Relaxation rate of the Fredrickson–Andersen chain with additive rates

In equilibrium the sites of an infinite chain independently hold 0 or 1, with probabilities 2/3 and 1/3. Site i is redrawn at a rate equal to the number of the sets {i − 1} and {i + 1} that hold only 1's. Bound the generator's gap Δ.

All bounds are rounded outwards (lower ones down, upper ones up). The percentage width comes from the printed bounds.

Minus the generator is H = Σhᵢ, where hᵢ = g(1 − average over site i), and the rate g depends on the context, which is written with a dot for that site. A site with 1 on its right is always mobile, so that string can spread to free any site, and only constants are invariant.

On 2 free sites (in parentheses) between fixed ones, the nonzero blocks of H are
0(00,01,10,11)1 (and 1 more with this spectrum): [[1,−1,0,0], [−2,3,0,−1], [0,0,2,−2], [0,−2,−4,6]]/3, characteristic polynomial x(9x³ − 36x² + 35x − 6), eigenvalues 0, 0.217, 1.18, 2.61
0(01,10,11)0: [[1,0,−1], [0,1,−1], [−2,−2,4]]/3, eigenvalues 0, 1/3, 5/3
1(00,01,10,11)1: [[2,−1,−1,0], [−2,4,0,−2], [−2,0,4,−2], [0,−4,−4,8]]/3, characteristic polynomial x(3x − 4)(3x² − 14x + 12), eigenvalues 0, (7 − √13)/3, 4/3, (7 + √13)/3

On 3 free sites, the slowest blocks of H are
0(000,001,010,011,100,101,110,111)1 (and 1 more with this spectrum): [[1,−1,0,0,0,0,0,0], [−2,3,0,−1,0,0,0,0], [0,0,3,−2,0,0,−1,0], [0,−2,−4,7,0,0,0,−1], [0,0,0,0,2,−1,−1,0], [0,0,0,0,−2,4,0,−2], [0,0,−2,0,−2,0,6,−2], [0,0,0,−2,0,−4,−4,10]]/3, characteristic polynomial x(243x⁷ − 2916x⁶ + 13500x⁵ − 30942x⁴ + 37209x³ − 22590x² + 5872x − 408), eigenvalues 0, 0.105, 0.461, 1.19, 1.27, …
0(001,010,011,100,101,110,111)0: [[1,0,−1,0,0,0,0], [0,2,−1,0,0,−1,0], [−2,−2,5,0,0,0,−1], [0,0,0,1,0,−1,0], [0,0,0,0,2,0,−2], [0,−2,0,−2,0,5,−1], [0,0,−2,0,−4,−2,8]]/3, characteristic polynomial x(3x² − 6x + 1)(81x⁴ − 486x³ + 855x² − 468x + 76), eigenvalues 0, (3 − √6)/3, 0.301, 0.499, (3 + √6)/3, …

Upper bounds. A test function Σₓe^(ikx)uₓ gives Δ ≤ f/S, its Dirichlet form over its variance, per site. Below, [w] is 1 where the string w occurs and 0 elsewhere. For u = [000000] at k = 0, f sums probability × rate × |change|² over one direction of each move that contributes: 00000(1→0)1 32/2187 × 2/3 × 1; 1(1→0)00000 32/2187 × 2/3 × 1. S is the Fourier sum of the covariances at all distances, and both come from unrounded values. The best few distinct bounds from each length of string, with k the best multiple of π/2 or π/3 for each u:
u | mean | covariance at distance 0, 1, … | k | S | f | Δ ≤
[0] | 2/3 | 2/9 | 0 | 2/9 | 4/27 | 2/3
[00] | 4/9 | 20/81, 8/81 | 0 | 4/9 | 8/81 | 2/9
[01] | 2/9 | 14/81, −4/81 | 0 | 2/27 | 4/81 | 2/3
[000] | 8/27 | 152/729, 80/729, 32/729 | 0 | 376/729 | 16/243 | 6/47
[001] | 4/27 | 92/729, −16/729, −16/729 | π/3 | 92/729 | 16/243 | 12/23
[0000] | 16/81 | 1040/6561, 608/6561, 320/6561, 128/6561 | 0 | 3152/6561 | 32/729 | 18/197
[00000] | 32/243 | 0.114, 0.0704, 0.0412, 0.0217, … | 0 | 7840/19683 | 64/2187 | 18/245
[000000] | 64/729 | 0.0801, 0.0508, 0.0313, 0.0183, … | 0 | 0.308 | 128/6561 | 0.0634
Optimizing u on 2, 3, 7, 9 sites (2, 4, 64, 256 parameters, 0.3 s) gives Δ ≤ 0.179, 0.0944, 0.0405, 0.0338 at k = 0.

Lower bounds. Let εₘ be the least nonzero level of m consecutive terms with the worst fixed boundary. Terms more than 1 apart commute, so their products are ≥ 0, and ‖h‖ ≤ 2. Squaring the block and adding its translates, as Knabe did, then gives Δ ≥ (mεₘ − 2)/(m − 1), which no length below makes positive. More flexibly, a semidefinite program makes Σᵢⱼhᵢhⱼ/(m − |i − j|) − γΣhᵢ/m + Y⊗1 − 1⊗Y ≥ 0 on the block, where Y acts on the excited states of m − 1 terms, within each class of strings that they connect. Over all translates Y cancels and only distant products are missing, so H² ≥ γH and Δ ≥ γ.
m | largest matrix | εₘ ≥ | that boundary | unknowns in Y | γ | seconds
2 | 4 | 0.2173 | 0…1 | 3 | fails (≈ −0.62) | 0.01
3 | 8 | 0.1054 | 0…1 | 21 | fails (≈ −0.015) | 0.01
4 | 16 | 0.0659 | 0…1 | 105 | 0.00630 | 0.03
5 | 32 | 0.0471 | 0…1 | 465 | 0.00773 | 0.1
6 | 64 | 0.0366 | 0…1 | 1953 | 0.00818 | 2
7 | 128 | 0.0301 | 0…1 | 8001 | 0.00837 | 77
8 | 256 | 0.0257 | 0…1 | – | not run | 0.1

What mattered at m = 6. Each version of that inequality is limited by a worst block state (uncertified), whose products at distance 0, 1, … add up to about the best γ, in units of its energy. With Y = 0 it has 6, 20, 24, 24, 20, 6% of its energy on successive terms (averaged over degenerate states), whereas Y forces equal shares.
version | % of its energy in the leading contexts | products by distance | γ
Y = 0 | 0·1: 45.5, 1·0: 45.5, 1·1: 9.0 | 1.090, −1.343, 0.098, 0.003, 0.0002, ≈0 | none
no products beyond distance 1 | 0·1: 39, 1·0: 39, 1·1: 21 (100% in all before rounding) | 1.211, −1.438 | none
full | 0·1: 48, 1·0: 48, 1·1: 4 | 1.0466, −1.1058, 0.0662, 0.0010, 0.0001, ≈0 | 0.00818

So 0.00837 ≤ Δ ≤ 0.0338, a width of 75% of the upper bound.